C–H stretches of peracetic acid with 2 quanta

In peracetic acid (SMILES CC(=O)OO), with the dihedrals O–C–O–O near 0° and C–O–O–H near 0°, take 3 C–H bonds that share their C atom, namely those of the CH₃ group, and no other motion. With Δrᵢ a bond's extension and Morse parameters a = (1.91, 1.92, 1.92) Å⁻¹, let xᵢ = aᵢΔrᵢ ∈ ℝ, pᵢ = −i∂/∂xᵢ and yᵢ = 1 − exp(−xᵢ). Masses, angles and B3LYP/def2-SVP force constants, rounded, give in cm⁻¹

H = 66.1p₁² + 66.8(p₂² + p₃²) − 3.52(p₁p₂ + p₁p₃) − 3.13p₂p₃ + 37700y₁² + 36600(y₂² + y₃²) + 130(y₁y₂ + y₁y₃) + 290y₂y₃.

With eigenvalues E₀ ≤ E₁ ≤ … counted by multiplicity, enclose the cluster E₄ to E₉, in which the bonds share 2 quanta. All claims are about this model, not about experiment.

Bounds, including derived ones and the highest Ritz value, are rounded outwards (lower ones down, upper ones up), and the fraction paid for each cross term is rounded up. Percentages come from the printed numbers.

Uncoupled, the Morse levels are 3157.195(v + ½) − 66.1(v + ½)² for bond 1 and 3127.222(v + ½) − 66.8(v + ½)² for bonds 2, 3. In products of those states the cluster's diagonal energies are 10574.4 for |200⟩; 10675.6 for |110⟩, |101⟩; 10510.6 for |020⟩, |002⟩; 10644.7 for |011⟩. Moving one quantum gives elements such as ⟨200|H|110⟩ = −49.8, ⟨110|H|101⟩ = −28.5, ⟨110|H|020⟩ = −49.7, ⟨110|H|011⟩ = −36.4 and ⟨020|H|011⟩ = −38.9; for harmonic bonds 1 and 2 with a single quantum it would be −1.76·23.64 + 65/23.64 = −38.9, where 23.64 is the geometric mean of √(37700/66.1) and √(36600/66.8). The eigenvalues of this block are the usual local-mode estimate, and are not bounds.

To count levels, pay for each cross term out of its two squares (2|ab| ≤ a² + b²). That leaves (0.946, 0.949, 0.949) of the pᵢ² terms and (0.996, 0.994, 0.994) of the yᵢ² terms, so H is at least a sum of Morse oscillators with levels 3064.620(v + ½) − 62.5306(v + ½)² for bond 1 and 3037.282(v + ½) − 63.3932(v + ½)² for bonds 2, 3. It gives E₄ ≥ 10216.4, which is 240 too low. But it has just 10 states with at most 2 quanta, and the lowest of the others, |003⟩, proves E₁₀ ≥ 12873.3.

That is 2155 above the highest Ritz value in those 10 products, 10718.32, so Temple's inequality, with that Ritz vector's variance, gives E₉ ≥ 10713.71. For the other levels it would divide by spacings inside the cluster. Lehmann's method needs only the outer gap: if (H − λ)(H − 12873.3) is negative on a j-dimensional space, then E_(10−j) > λ. The table gives the distance between Lehmann's and Ritz's bounds before rounding, for three levels and for the widest in the cluster, which is also given relative to the cluster's spread of 260.

quanta in the basis | functions | E₀ | E₄ | E₉ | widest | widest/spread | time
≤ 2 | 10 | 0.058 | 8.0 | 4.6 | 8.0 | 3.1% | 40 ms
≤ 4 | 35 | 0.00046 | 1.2 | 0.52 | 1.2 | 0.46% | 50 ms
≤ 6 | 84 | 7.8×10⁻⁶ | 0.013 | 0.0084 | 0.013 | 0.0050% | 200 ms
≤ 8 | 165 | 4.5×10⁻⁷ | 0.00032 | 0.00021 | 0.00032 | 0.00012% | 500 ms

The best enclosures are 4655.23785 ≤ E₀ ≤ 4655.23786 and the following. The last column is the Ritz state's weight on products with all quanta in one bond, uncertified.

level | enclosure | block's eigenvalue | which is | weight
E₄ | [10456.2292, 10456.2297] | 10459.26 | too high | 0.71
E₅ | [10497.3983, 10497.3987] | 10499.67 | too high | 0.94
E₆ | [10544.0382, 10544.0386] | 10546.47 | too high | 0.88
E₇ | [10649.8903, 10649.8907] | 10651.60 | too high | 0.27
E₈ | [10714.5743, 10714.5746] | 10716.19 | too high | 0.06
E₉ | [10716.6195, 10716.6198] | 10718.20 | too high | 0.15

The same calculation encloses the lower clusters. The lowest 3 levels of a cluster span [119.97, 119.98] with 1 quantum and [87.808, 87.810] with 2. So for these C–H bonds the span provably shrinks from 1 to 2 quanta.

Gaps and ratios use the printed bounds unless stated. Intermediate decimals and uncertified values are each rounded from full precision.